A separable force with a repulsive part

(a) An s wave u(r), with u(0) = 0, has the energy ∫u′² − g(∫Au)² + h(∫Bu)², where A = e^(−r) + e^(−2r), B = e^(−3r), g = 12 and h = 100. Enclose its lowest energy E₀.
(b) As in (a), with g = 36.

Bounds are rounded outwards (lower ones down, upper ones up), and the test's values are rounded towards 1. Gaps and percentages come from the rounded numbers as printed.

(a) Dropping both positive terms, E₀ ≥ −g∫A² = −12(1/2 + 1/3 + 1/3 + 1/4) = −17. To keep the kinetic energy, let [·, ·] be the form of the inverse of κ² − d²/dr², so that [e^(−ar), e^(−br)] = 1/((a + b)(a + κ)(b + κ)). By Cauchy–Schwarz, E₀ ≥ −κ² exactly when g([A, A] − [A, B]²/(1/h + [B, B])) ≤ 1.

Without the repulsion, κ = 3 passes, as g[A, A] = 12(1/32 + 1/60 + 1/60 + 1/100) = 179/200 ≤ 1. So E₀ ≥ −9.

At κ = 13/6, [A, A] = 18/361 + 12/475 + 12/475 + 9/625 = 25899/225625, [A, B] = 9/589 + 36/3875 = 1809/73625 and [B, B] = 6/961. The test gives 12(25899/225625 − (1809/73625)²/(1561/96100)) ≤ 0.932, so E₀ ≥ −169/36.

At κ = 2, [A, A] = 1/18 + 1/36 + 1/36 + 1/64 = 73/576, [A, B] = 1/60 + 1/100 = 2/75 and [B, B] = 1/150. The test gives 12(73/576 − (2/75)²/(1/60)) ≥ 1.0088, so E₀ < −4.

So −4.70 ≤ E₀ ≤ −4.00, a gap of 17% of the binding energy. Numerically (uncertified) E₀ ≈ −4.072. On the same scale the lower bounds −17.00, −9.00 and −4.70 miss it by 317%, 121% and 15%, and the upper by 1.8%.

(b) Dropping both positive terms, E₀ ≥ −g∫A² = −36(1/2 + 1/3 + 1/3 + 1/4) = −51.

Without the repulsion, κ = 6 passes, as g[A, A] = 36(1/98 + 1/168 + 1/168 + 1/256) = 2937/3136 ≤ 1. So E₀ ≥ −36.

At κ = 11/2, [A, A] = 2/169 + 4/585 + 4/585 + 1/225 = 1139/38025, [A, B] = 1/221 + 4/1275 = 127/16575 and [B, B] = 2/867. The test gives 36(1139/38025 − (127/16575)²/(1067/86700)) ≤ 0.907, so E₀ ≥ −121/4.

At κ = 5, [A, A] = 1/72 + 1/126 + 1/126 + 1/196 = 41/1176, [A, B] = 1/192 + 1/280 = 59/6720 and [B, B] = 1/384. The test gives 36(41/1176 − (59/6720)²/(121/9600)) ≥ 1.034, so E₀ < −25.

So −30.3 ≤ E₀ ≤ −25.0, a gap of 20% of the binding energy. Numerically (uncertified) E₀ ≈ −26.28. On the same scale the lower bounds −51.0, −36.0 and −30.3 miss it by 94%, 37% and 15%, and the upper by 4.9%.